Free energy of the Ising model with four-spin terms on the square lattice

The infinite square lattice has a site at each integer (x,y). Bonds join sites that differ by (1,0) or (0,1). Each site has a spin + or −, and δᵢⱼ is 1 for equal spins and 0 otherwise. Likewise tᵢⱼₖₗ = 1 marks four spins whose product is +. The Boltzmann weight has a factor (1/3)^δᵢⱼ for each bond and (2/3)^(tᵢⱼₖₗ) for each set of four sites that form a ring of bonds. Bound κ = lim Z^(1/N), where Z sums these weights on a rectangle of N sites with free boundaries. The free energy per site is −kT ln κ.

Bounds are rounded outwards (lower ones down, upper ones up). Gaps and percentages come from the printed numbers.

Let λₙ and μₙ be the growth factors of Z per row on an open strip and on a cylinder, with rows of n sites. Building Z column by column instead uses a matrix S that is symmetric, because the weights are mirror symmetric. Rayleigh's principle for S, with half of a strip as trial vector, gives κ^(n−m) ≥ λₙ/λₘ for odd m < n, and tr Sⁿ gives κⁿ ≤ μₙ for even n (Calkin–Wilf).

Each growth factor is the top eigenvalue of a transfer matrix T. Rows equivalent under spatial symmetry or exchanging + with − form one class. Entry (i, j) sums the weights of all rows of class j that can follow one of class i.

Strip of 1, on + alone: λ₁ = 4/3.
Strip of 2, on ++, +−: 81T = [20 54; 18 60], so λ₂ = (40 + 14√7)/81 ≈ 0.95112.
Cylinder of 2, joined both ways round, on ++, +−: 729T = [40 486; 54 360], so μ₂ = (200 + 2√12961)/729 ≈ 0.58668.
Strip of 3, on +++, ++−, +−+: 2187T = [112 432 972; 72 660 648; 108 432 1008] maps (44, 39, 45) to (65516, 58068, 66960), so 66960/45 ≤ 2187λ₃ ≤ 65516/44. Numerically, λ₃ ≈ 0.68055.
Cylinder of 3, on +++, ++−: 19683T = [224 5832; 216 5904], so μ₃ = (3064 + 16√36427)/19683 ≈ 0.31081.
Strip of 4, on ++++, +++−, ++−+, ++−−, +−+−, +−−+: 59049T = [656 2160 9720 648 13122 2916; 360 2940 6318 1620 14580 3240; 540 2106 8820 1080 9720 4860; 216 3240 6480 1968 8748 4374; 486 3240 6480 972 17712 1944; 324 2160 9720 1458 5832 5904] maps (12, 12, 11, 10, 13, 10) to (346938, 347238, 314532, 289896, 375408, 286164), so 314532/11 ≤ 59049λ₄ ≤ 289896/10. Numerically, λ₄ ≈ 0.48761.
Cylinder of 4, on ++++, +++−, ++−−, +−+−: 531441T = [1312 38880 11664 118098; 1080 36594 19440 87480; 648 38880 24930 52488; 1458 38880 11664 106272] maps (54, 45, 35, 50) to (8133588, 6759450, 5281542, 7550172), so 6759450/45 ≤ 531441μ₄ ≤ 7550172/50. Numerically, μ₄ ≈ 0.28376.

Each eigenvalue lies between a Rayleigh quotient and the largest ratio (Tv)ᵢ/vᵢ of a positive vector (Collatz–Wielandt), and what follows uses those enclosures unrounded, or the exact values. The table skips some odd n, takes the best m, and gives the least gap so far in ln κ over the estimated entropy, Δ ≈ 0.35 per site.
n | m | κ ≥ | κ ≤ | gap/Δ | time
2 | 1 | 0.7133 | 0.7660 | 20% | <0.01 s
3 | 1 | 0.7144 | – | 20% | <0.01 s
4 | 3 | 0.7165 | 0.7299 | 5.3% | <0.01 s
5 | 3 | 0.7167 | – | 5.2% | <0.01 s
6 | 5 | 0.7173 | 0.7234 | 2.4% | <0.01 s
8 | 7 | 0.7176 | 0.7211 | 1.4% | <0.01 s
10 | 9 | 0.7178 | 0.7200 | 0.87% | 0.01 s
12 | 11 | 0.7179 | 0.7195 | 0.64% | 0.03 s
14 | 13 | 0.7179 | 0.7191 | 0.48% | 0.1 s
16 | 15 | 0.71802 | 0.71885 | 0.33% | 0.5 s

Parity matters here: μ₃^(1/3) = 0.677 is below κ.

Altogether −0.3313 ≤ ln κ ≤ −0.3301. Averaging each interaction independently, like Pauling, gives κ ≈ 2 × (2/3)² × 5/6 = 0.74074, whose logarithm lies 8.6% of Δ above the upper bound.